A nuclear rotor with a frozen quasiparticle at spin 25/2: bounds from sums of squares

A rigid core with rotational constants a_k = 6, 2, 1 carries a fixed angular momentum j = (0, 0, 13/2). Its energy is Σ a_k (S_k − j_k)², less the constant 42.25. On the 26 states of S = 25/2, with [S_x, S_y] = iS_z,
H = 6 S_x² + 2 S_y² + S_z² − 13 S_z.
Bound the lowest eigenvalue E.

Bounds are rounded outwards (lower ones down, upper ones up). Gaps and percentages come from the printed numbers, unless stated otherwise.

A coherent state along the unit vector n has ⟨S_x²⟩ = 150 n_x² + 6.25, so ⟨H⟩ = 900 n_x² + 300 n_y² + 150 n_z² − 162.5 n_z + 56.25. At n = (0, 0, 1), E ≤ 43.75. At the unrounded minimum the curvatures of ⟨H⟩/S are 37.00 and 133.0, so harmonic fluctuations would lower its 43.750 by (√133.0 − √37.00)²/4, to 36.325 (uncertified). With m the projection on the unrounded best n, the states m = 23/2 and 21/2 lie 85.0 and 164 above m = 25/2, and |⟨25/2|H|21/2⟩| ≈ 34.6. Mixing m ≥ 21/2 gives E ≤ 36.734, m ≥ 17/2 gives E ≤ 35.877, m ≥ 9/2 gives E ≤ 35.765 and m ≥ −7/2 gives E ≤ 35.764.

Berezin–Lieb. H is an integral over coherent-state projectors, which resolve the identity, of a function found by S_x → 13.5 n_x and S_x² → 13.5·14 n_x² − 6.75. So E is at least that function's minimum on the sphere. The function is 1134 n_x² + 378 n_y² + 189 n_z² − 175.5 n_z − 60.75. Adding −102.06 (n² − 1) and completing squares, E ≥ −60.75 + 102.06 − 87.75²/86.94 ≥ −47.26.

Real squares. Adding −0.5 times the Casimir S_x² + S_y² + S_z² = 168.75 gives H − 84.375 = 5.5 S_x² + 1.5 S_y² + 0.5 S_z² − 13 S_z. Completing each square, E ≥ 84.375 − 6.5²/0.5 ≥ −0.13. Equality would need the sharp values S_x = 0, S_y = 0 and S_z = 13, against ΔS_x ΔS_y ≥ |⟨S_z⟩|/2 = 6.5.

Complex squares are positive too, and bring in the commutators:
A = 5.413 S_x + 2.7656 iS_y, A†A = 29.300569 S_x² + 7.64854336 S_y² − 14.9701928 S_z,
B = 0.413 S_z − 5.1172, B†B = 0.170569 S_z² − 4.2268072 S_z + 26.18573584.
With −0.587 times the Casimir,
H − 99.05625 = 5.413 S_x² + 1.413 S_y² + 0.413 S_z² − 13 S_z = A†A/5.413 + B†B/0.413 + r S_y² − 5.1172²/0.413,
where r = 1.413 − 2.7656²/5.413 ≈ 4.7×10⁻⁶ > 0. So E ≥ 99.05625 − 5.1172²/0.413 ≥ 35.65.

Diagonalization gives E ≤ 35.76386, which is about 7.99 below the best coherent state's 43.750. Gaps are shares of that 7.99. The ground state's unrounded moments give ⟨A†A/5.413⟩ ≈ 0.0025, ⟨B†B/0.413⟩ ≈ 0.11 and ⟨r S_y²⟩ ≈ 5.7×10⁻⁵. The harmonic estimate is too high by 7.0%. The best sums of squares of polynomials of degree d in the spin give these bounds, beside the (uncertified) moments of their dual solutions. Each row has its own certificate, which isn't printed, so d = 1 can beat the rounded squares above.
d | operators | E ≥ | gap | ⟨S_x²⟩ | ⟨S_y²⟩ | ⟨S_z²⟩ | ⟨S_z⟩ | time
1 | 4 | 35.65259 | 1.4% | 3.16 | 12.12 | 153.46 | 12.39 | 30 ms
2 | 9 | 35.76377 | 0.0011% | 3.20 | 11.98 | 153.57 | 12.38 | 70 ms
exact | – | 35.76385 | – | 3.20 | 11.98 | 153.57 | 12.38 | –

For other spins, with the linear terms multiplied by S/12.5, the energy, that scale and each method's gap are below. The row S = 25/2 uses the figures above, and the others unrounded ones.
S | E ≤ | scale | Berezin–Lieb | real squares | d = 1 | d = 2
3 | 9.53 | 2.12 | 1039% | 393% | 2.6% | 0.20%
6 | 18.62 | 3.95 | 1046% | 432% | 2.4% | 0.017%
25/2 | 35.77 | 7.99 | 1039% | 449% | 1.4% | 0.0011%
25 | 59.23 | 15.8 | 1036% | 458% | 0.75% | ≤0.01%
50 | 68.65 | 31.4 | 1033% | 461% | 0.39% | ≤0.01%